Seven quantum particles joined as a network of 12 bonds: bounds from springs

Seven distinguishable particles of mass 1 move in the two-dimensional continuum at zero total momentum. They are bonded along 12, 14, 15, 16, 17, 23, 24, 25, 26, 27, 34, 35, and H = Σpᵢ²/2mᵢ + Σ_bonds v(r), with ħ = 1. Bound the ground-state energy E for v = −1/r and v = r⁴.

Bounds are rounded outwards (lower ones down, upper ones up), and the constants in their formulas in the safe direction. Percentages come from the printed numbers.

If the kinetic energy is at least Σap², with each p conjugate to its bond, then E is at least the sum of the lowest levels e(a) of ap² + v. The naive split divides each particle's 1/2m equally among its bonds. Any springs kr²/2 on the bonds give a split that wastes nothing: if their ground state has ⟨r²⟩ = D on a bond, then a = kD²/2 and p = Σₗ⟨rₗ·r⟩pₗ/⟨r²⟩ (optimized Hall–Post). In the tables D, a and e are rounded down in turn, and sums count each bond of a row. For k = 1 the normal modes' z = ω² solve (z − 2)(z − 3)(z − 4)(z − 7)(z² − 8z + 11) = 0, and are 1.76, 2, 3, 4, 6.24, 7, so Σω = ΣD ≈ 11.62.
bonds | naive a | D | a
12 | 1/10 + 1/12 = 11/60 | 0.79308 | 0.31448
14, 15 | 1/10 + 1/6 = 4/15 | 0.95666 | 0.45759
16, 17 | 1/10 + 1/4 = 7/20 | 1.03794 | 0.53865
23 | 1/12 + 1/6 = 1/4 | 0.92004 | 0.42323
24, 25 | 1/12 + 1/6 = 1/4 | 0.91163 | 0.41553
26, 27 | 1/12 + 1/4 = 1/3 | 1.02359 | 0.52386
34, 35 | 1/6 + 1/6 = 1/3 | 1.02227 | 0.52251

For v = −1/r, scaling gives e(a) = −1/a. The best springs obey k ∝ 1/D^(3/2), solved by iteration (0.06 s) and rounded.
bond | naive e | e at k = 1 | tuned k | D | a | e
12 | −5.455 | −3.180 | 1 | 0.9041 | 0.4086 | −2.448
14 (×2) | −3.750 | −2.186 | 0.73 | 1.1193 | 0.4572 | −2.188
16 (×2) | −2.858 | −1.857 | 0.55 | 1.3480 | 0.4997 | −2.002
23 | −4.000 | −2.363 | 0.76 | 1.0873 | 0.4492 | −2.227
24 (×2) | −4.000 | −2.407 | 0.79 | 1.0557 | 0.4402 | −2.272
26 (×2) | −3.000 | −1.909 | 0.57 | 1.3203 | 0.4968 | −2.013
34 (×2) | −3.000 | −1.914 | 0.62 | 1.2449 | 0.4804 | −2.082
Summing over bonds gives E ≥ −42.671 (naive), −26.089 (k = 1) and −25.789 (tuned k). Parabolas α + 1.82 kr²/2 that touch v lie above it, so envelope theory gives Σα + Σω ≤ −19.347 + 9.565 × √1.82, and E ≤ −6.443. A Gaussian with variances sD has ⟨H⟩ ≤ 2.3912/s − 13.915/√s, so E ≤ −20.243 at s = 0.118. Write it as exp(−ρ²/4s). Any function of this hyperradius ρ sees at most −0.79707∇² − 45.115/ρ in 12 dimensions, the operator that reproduces those terms, so E ≤ −21.103.
Thus −25.789 ≤ E ≤ −21.103. Relative to the best upper bound, the three splits fall short by 102%, 24% and 22%, and the envelope misses by 69%. Tuning the springs closes 6% of the gap left at k = 1.

For v = r⁴, scaling gives e(a) ≥ 2.34482 a^(2/3). The best springs obey k ∝ D, solved by iteration (0.07 s) and rounded.
bond | naive e | e at k = 1 | tuned k | D | a | e
12 | 0.756 | 1.08435 | 0.79 | 0.83422 | 0.27488 | 0.99129
14 (×2) | 0.971 | 1.39238 | 0.94 | 0.99053 | 0.46114 | 1.39958
16 (×2) | 1.164 | 1.55231 | 1 | 1.04968 | 0.55091 | 1.57578
23 | 0.930 | 1.32178 | 0.91 | 0.95274 | 0.41300 | 1.30039
24 (×2) | 0.930 | 1.30570 | 0.9 | 0.94973 | 0.40589 | 1.28542
26 (×2) | 1.127 | 1.52377 | 0.99 | 1.03824 | 0.53358 | 1.54256
34 (×2) | 1.127 | 1.52115 | 0.99 | 1.04289 | 0.53837 | 1.55177
Summing over bonds gives E ≥ 12.324 (naive), 16.99675 (k = 1) and 17.00190 (tuned k). Parabolas α + 2.61 kr²/2 that touch v lie below it, so envelope theory gives Σα + Σω ≥ −4.582 + 11.317 × √2.61, and E ≥ 13.701. A Gaussian with variances sD has ⟨H⟩ ≤ 2.8295/s + 95.239 s², so E ≤ 17.266 at s = 0.246. Functions of its hyperradius see at most −0.94317∇² + 0.56690 ρ⁴ in 12 dimensions, so E ≤ 17.185.
Thus 17.00190 ≤ E ≤ 17.185. Relative to the best upper bound, the three splits fall short by 28%, 1.1% and 1.1%, and the envelope misses by 20%. Tuning the springs closes 3% of the gap left at k = 1.